Second-order bounds on the C1–C3 spin correlation in 2-fluoroaniline

2-Fluoroaniline, C₆H₆FN, is the planar ring C(NH₂)–C(F)–CH–CH–CH–CH, numbered 1 to 6 in that order, with N7 on C1 and F8 on C2. The ring atoms lie on a circle in the yz plane, with z pointing from its centre to C1 and numbers increasing from +z towards +y, and outside bonds are radial (120° angles within substituents). It has C1–C2 = 1.40, C2–C3 = 1.39, C3–C4 = 1.40, C4–C5 = 1.40, C5–C6 = 1.40, C6–C1 = 1.41, C1–N7 = 1.38, C2–F8 = 1.35, N–H = 1.01 and C–H = 1.09 Å. Ĥ is the Coulomb Hamiltonian of 10 π electrons (48 more are frozen) in 8 orbitals: π₁² π₂² π₃² π₄² π₅² of Hartree–Fock (RHF) in cc-pVDZ, and the 3 virtual π combinations closest to the STO-3G space. Its rounded integrals define a finite-basis problem, not the continuum one. Energies are in Eh, with totals counted from E(RHF) = −384.608 Eh. The Fock levels are π₁ −0.688 (84% on F8), π₂ −0.531, π₃ −0.447 (40% on N7), π₄ −0.337 (28% on C6), π₅ −0.287 (27% on C4), π₆ 0.234 (29% on C3), π₇ 0.252 (34% on C1) and π₈ 0.464. Percentages are uncertified weights of orbitals on atoms and, below, of vectors in excitations i → a of the RHF determinant (only the largest are listed).

ψ is the lowest of 1176 ¹A′ states (in Cs), and A is the C1–C3 spin correlation, the scalar product of the π spins on the two atoms. Operators are projected on these states. Atomic orbitals are the valence STO-3G functions, projected on the active orbitals and Löwdin-orthogonalized. Enclose ⟨A⟩ in ψ with a width quadratic in the error of the trial states φ: the normalized Møller–Plesset wavefunctions through a given order. A sharp floor under the second level may be used. Bounds are rounded outwards. Widths are taken from the printed bounds; other table entries, intermediate steps and diagnostics use unrounded values.

As exceptions, shares of the width and ratios quoted in the text come from the printed numbers. The bound s on the sine of φ's angle to ψ is rounded up.

On the ¹A′ states, verified factorizations give A₋ = −0.75 ≤ A ≤ A₊ = 0.25. The second ¹A′ level (49% π₅ → π₆), rounded down, is β = 0.170. A verified Cholesky factorization of Ĥ − β plus a rank-one term proves that only ψ lies below it (this step needs the whole matrix, and is not timed below). Let E and a be the means in φ, r = (Ĥ − E)φ, σ = ‖r‖ and f = (A − a)φ. By Temple and Eckart, the sine of φ's angle to ψ is at most s = σ/√(σ² + (β − E)²).

For x ⊥ φ, subtracting [Ĥ, |x⟩⟨φ| − |φ⟩⟨x|] from A leaves ⟨A⟩ unchanged since ψ is an eigenstate (the hypervirial theorem). In φ, the mean becomes a′ = a − 2⟨r, x⟩ and the spread ρ = ‖f − Kx‖, where K is Ĥ − E projected off φ. Splitting ψ along and across φ then puts ⟨A⟩ between a′ ∓ 2sρ + s²(A∓ − a′ ∓ 2σ‖x‖), and solving Kx ≈ f removes the term linear in s.

Order 6 has E = −0.0658 and σ = 0.005204, so s = 0.005204/√(0.005204² + 0.2358²) ≈ 0.0221. It has a = 0.039073, ‖f‖ = 0.2256 and ⟨r, f⟩ = −0.000334. On f, K has mean 0.79118 and root mean square 0.81731, so the best multiple is x = (0.79118/0.81731²) f = 1.18 f, with ρ = 0.2256×√(1 − (0.79118/0.81731)²) ≈ 0.0566. With x minimizing ρ among m vectors f, Kf, …:
m | ms | ρ | ‖x‖ | a′ | 2sρ | lower | upper
0 | – | 0.226 | 0 | 0.039073 | 0.00996 | 0.028 | 0.050
1 | 7 | 0.0566 | 0.267 | 0.039863 | 0.00250 | 0.0369 | 0.0425
2 | 23 | 0.0240 | 0.302 | 0.040034 | 0.00106 | 0.0385 | 0.0412
4 | 42 | 0.00576 | 0.319 | 0.040187 | 0.000254 | 0.03954 | 0.04055
8 | 65 | 0.000660 | 0.321 | 0.040189 | 2.91×10⁻⁵ | 0.03977 | 0.04033
16 | 97 | 2.97×10⁻⁵ | 0.322 | 0.040188 | 1.31×10⁻⁶ | 0.03980 | 0.04030

At m = 8 the bounds are 0.040189 − 2.91×10⁻⁵ − 0.000487×(0.790 + 0.0033) and 0.040189 + 2.91×10⁻⁵ + 0.000487×(0.210 + 0.0033). The two terms in ρ are then 10% of the width, against 91% at m = 0. The last x is 9.2% π₂ π₄ → π₆ π₇, 6.3% π₄ π₅ → π₆ π₇ and 4.7% π₂ π₃ → π₆ π₇, and its largest contributions to a′ − a are 0.00018 (π₄ π₅ → π₆ π₇), 8.1×10⁻⁵ (π₂ π₄ → π₆ π₈) and 6.8×10⁻⁵ (π₅² → π₇²).

Diagonalization gives 0.040191, from which these errors are counted. Each row uses the first m within 15% of its best width (before clipping to A's range), and the last column divides its width by 0.0406, the distance from RHF's −0.0004 to the uncertified true 0.0402 (A₋ or A₊ marks a bound no better than that):
φ | dimension | σ | s | error of a | of the last a′ | width at m = 0 | m used | lower | upper | relative width
RHF | 1 | 0.228 | 0.803 | −0.041 | 0.00070 | 1.0 | 2 | −0.61 | A₊ | 21
order 1 | 136 | 0.0976 | 0.403 | −0.025 | −0.00064 | 0.54 | 4 | −0.11 | 0.09 | 4.9
order 2 | 901 | 0.0536 | 0.226 | −0.015 | −0.00027 | 0.26 | 4 | −0.006 | 0.056 | 1.5
order 3 | 1176 | 0.0307 | 0.130 | −0.0081 | −0.00010 | 0.15 | 8 | 0.026 | 0.045 | 0.47
order 4 | 1176 | 0.0174 | 0.0737 | −0.0044 | −3.6×10⁻⁵ | 0.073 | 8 | 0.0356 | 0.0415 | 0.15
order 6 | 1176 | 0.00520 | 0.0221 | −0.0011 | −3.3×10⁻⁶ | 0.022 | 8 | 0.03977 | 0.04033 | 0.014
order 8 | 1176 | 0.00137 | 0.00580 | −0.00020 | −1.8×10⁻⁷ | 0.0054 | 16 | 0.040164 | 0.040199 | 0.00086

From order 1 to order 8, s falls 69-fold, the plain width 100-fold and the corrected one 5700-fold. The RHF value, −0.0003553, is first excluded by order 3, and order 8 proves that correlation in this space raises ⟨A⟩ by 0.040519 to 0.040555. ⟨A⟩ is positive, as order 3 is the first to prove; RHF has it wrong.